Dicke model of 50 + 50 + 4 qubits with a direct dipole coupling

Qubits with Pauli matrices X, Y, Z form groups of N = 50, 50 and 4, and Σₛ sums over group s. They couple to an untruncated mode through q = a + a† and yₛ = ΣₛXᵢ/√Nₛ. In units of a's quantum,
H = a†a + 0.125Σ₁Zᵢ + 0.5Σ₂Zᵢ + 0.75Σ₃Zᵢ + 0.5qy₁ + 0.2qy₂ + 0.2qy₃ + 0.1y₁y₂.
Enclose the ground energy E over all spin sectors, and ⟨q²⟩.

Bounds are rounded outwards (lower ones down, upper ones up), and product states' energies are rounded up. Gaps come from the printed numbers.

With |A|² = A†A, a†a = |a − a†|²/4 + q²/4 − 1/2, so the commuting coordinates x = (q, y₁, y₂, y₃) have the potential xᵀKx/4, with K = [1, 1, 0.4, 0.4; 1, 0, 0.2, 0; 0.4, 0.2, 0, 0; 0.4, 0, 0, 0]. The qubits' splittings are Δ = 0.25, 1, 1.5. If each group were an oscillator (Holstein–Primakoff), the squared frequencies would be the eigenvalues of diag(1, 0.25, 1, 1.5)(K + diag(0, 0.25, 1, 1.5)), so z⁴ − 4.3125z³ + 5.105625z² − 1.16375z − 0.389475 = 0 and z ≈ −0.177, 0.645, 1.40, 2.45. A negative root means that ⟨X⟩ = 0 is unstable at large N, so there is no estimate. A product state with ⟨X⟩ = 0.976, 0.261, 0.739, and each mode in its best Gaussian state, gives E ≤ −43.1784. Ritz's method on 3185 permutation-symmetric states about it gives E ≤ −43.2099, a gain of C ≈ 0.0315.

From below, subtract |A|²/4 for one operator A on each mode and each qubit, as if the ground state were a Gaussian in x.
For a: A = (a − a†) + 0.9682q + 1.0545y₁ + 0.2103y₂ + 0.2051y₃. Its commutator leaves (0.9682 − 1)/2 = −0.0159.
For a qubit of group 1: A = −icY + 1.0673(X − y₁/√50) + (0.0573q + 0.0724y₁ − 0.0014y₂ − 0.0117y₃)/√50. Its own X has the weight 1.0673 + (0.0724 − 1.0673)/50 = 1.047402, so c = 0.25/1.047402 ≈ 0.23869 makes the commutator supply 0.125Z. In the sum over the group, Σ(X − y/√N)² = N − y² and its cross terms cancel, so the group costs 50(c² + 1.0673²)/4 ≤ 14.9513.
For a qubit of group 2: A = −icY + 1.0185(X − y₂/√50) + (0.1993q − 0.0239y₁ + 0.9963y₂ − 0.021y₃)/√50. Its own X has the weight 1.0185 + (0.9963 − 1.0185)/50 = 1.018056, so c = 1/1.018056 ≈ 0.982264, and the cost is 50(c² + 1.0185²)/4 ≤ 25.0274.
For a qubit of group 3: A = −icY + 1.4944(X − y₃/√4) + (0.1394q − 0.1459y₁ − 0.015y₂ + 1.4799y₃)/√4. Its own X has the weight 1.4944 + (1.4799 − 1.4944)/4 = 1.490775, so c = 1.5/1.490775 ≈ 1.0062, and the cost is 4(c² + 1.4944²)/4 ≤ 3.2457.
Let W's rows be the linear forms in x that end each A. What is left of K is
K + diag(0, 1.0673², 1.0185², 1.4944²) − WᵀW = [0.00015262, −0.00001369, −0.00000383, −0.00002017; −0.00001369, 0.00005926, −0.00003692, −0.00001536; −0.00000383, −0.00003692, 0.00027551, −0.00002811; −0.00002017, −0.00001536, −0.00002811, 0.00048345].
That is positive semidefinite, with the nonzero pivots 1.5e-4, 5.8e-5, 2.5e-4, 4.7e-4, so E ≥ −0.0159 − 14.9513 − 25.0274 − 3.2457 = −43.2403.

With more digits, and with parts of W left out:
restriction | lower bound | gap/C | time
no x in the mode's A (adiabatic) | −43.679 | 15 | 10 ms
W diagonal | −44.689 | 47 | 10 ms
no q in the qubits' A | −43.266 | 1.8 | 10 ms
no y in the mode's A | −43.676 | 15 | 10 ms
no restriction | −43.2360 | 0.83 | 10 ms

Re-optimized squares give H + 0.01q² ≥ −42.5829 and H − 0.01q² ≥ −43.9584. Subtracting E ≤ −43.2099 and dividing shows 62.7 ≤ ⟨q²⟩ ≤ 74.85 in the ground state, where a's vacuum has 1.

With one thing changed, and C taken afresh in each row:
change | product state's ⟨X⟩ | its energy | oscillator estimate | E | gap/C
mode–qubit couplings × 0.25 | 0, 0, 0 | −34.250000 | −34.273753 | [−34.273683, −34.273671] | 5.1e-4
× 0.5 | 0.348, −0.035, 0.081 | −34.263 | unstable | [−34.370, −34.357] | 0.14
× 0.75 | 0.908, 0.038, 0.459 | −36.779 | unstable | [−36.850, −36.815] | 0.97
× 1.5 | 0.997, 0.726, 0.947 | −69.716 | unstable | [−69.764, −69.738] | 1.2
× 2 | 0.999, 0.907, 0.984 | −115.3168 | unstable | [−115.3496, −115.3263] | 2.5
each N × 4 | 0.976, 0.261, 0.739 | −172.713 | unstable | [−172.771, −172.745] | 0.81
each N × 20 | 0.976, 0.261, 0.739 | −863.568 | unstable | [−863.627, −863.600] | 0.84